Relaxation rate of a birth–death process with stimulated and spontaneous emission

A count n = 0, 1, 2, … rises by one at rate b(n) = 6(n + 1) (stimulated and spontaneous emission) and falls by one at rate d(n) = 0.2n(n − 1)(n − 2) + 6 min(n, 1) (three-body loss + service). Bound the generator's gap Δ, with no cut-off on n.

Bounds are rounded outwards (lower ones down, upper ones up), and the constant B in Hardy's inequality is rounded up. Percentages come from the printed bounds.

For any observable f, the differences f(n+1) − f(n) decay under a tridiagonal matrix whose row n is −d(n), a(n) = b(n) + d(n+1), −b(n+1). Constants drop out, so its lowest level is Δ. A positive trial vector with successive ratios v(n) gives Chen's Barta-type bound Δ ≥ inf κ(n), κ = a(n) − d(n)/v(n−1) − b(n+1)v(n).
With v = 1, κ = 0.6n² − 0.6n − 6 for n ≥ 1, and runs 0, −6, −4.8, −2.4, 1.2, 6, …. Its least value is at n = 1, and gives no bound.

From π(n+1)/π(n) = b(n)/d(n+1), the equilibrium π runs 0.0097, 0.0097, 0.0194, 0.0485, 0.1077, 0.1795, 0.2154, 0.1884, 0.1236, 0.0625, 0.0250, 0.0081, 0.0022, …, with median 6. Hardy's inequality gives Δ ≥ 1/(4B), where B is the largest product of a tail's probability and the resistance Σ1/(πb) between it and the median. From the unrounded π, the largest on each side are 0.00969 × 30.0 for n ≤ 0 and 0.222 × 0.221 for n ≥ 8. So Δ ≥ 1/(4 × 0.291) ≥ 0.859.

To force κ ≥ x, take p(n) = b(n+1)v(n) from the pivots p(n) = a(n) − x − b(n)d(n)/p(n−1):
n | b | d | a | p at x = 2.71, rounded down | at 2.73, up
0 | 6 | 0 | 12 | 9.29 | 9.27
1 | 12 | 6 | 18 | 7.539 | 7.504
2 | 18 | 6 | 25.2 | 8.164 | 8.078
3 | 24 | 7.2 | 34.8 | 10.92 | 10.68
4 | 30 | 10.8 | 48 | 15.61 | 14.94
5 | 36 | 18 | 66 | 21.77 | 19.9
6 | 42 | 30 | 90 | 29.41 | 23.96
7 | 48 | 48 | 121.2 | 40.14 | 22.31
8 | 54 | 73.2 | 160.8 | 59.61 | −19.1
9 | 60 | 106.8 | 210 | 99.79 | –
10 | 66 | 150 | 270 | – | –
As p(9) ≥ b(10), continue with v = 1. Then κ(10 + j) − 2.71 ≥ 0.6j² + 11.4j + 45.29 ≥ 0, so Δ ≥ 2.71. The pivot −19.1 shows that a finite block has a level at or below 2.73, so Δ ≤ 2.73.

The same two tests, with x optimized:
pivots kept | tail v | Δ ≥ | Δ ≤ | width over the best upper bound | seconds
2 | 1 | none | 6.01 | – | 0.02
4 | 1 | none | 3.24 | – | 0.03
6 | 1 | 1.67 | 2.83 | 43% | 0.03
7 | 1 | 2.52 | 2.770 | 9.2% | 0.03
9 | 1 | 2.7108 | 2.7273 | 0.61% | 0.03
11 | 1 | 2.71918 | 2.72018 | 0.037% | 0.03
13 | 1 | 2.71953 | 2.71958 | 0.0018% | 0.03

So 2.71953 ≤ Δ ≤ 2.71958, a width of 0.0018% of the upper bound. Hardy reaches 32% of that bound. The test function n has ⟨b⟩/Var n ≈ 42.3/3.90, about 3.99 times that bound (uncertified).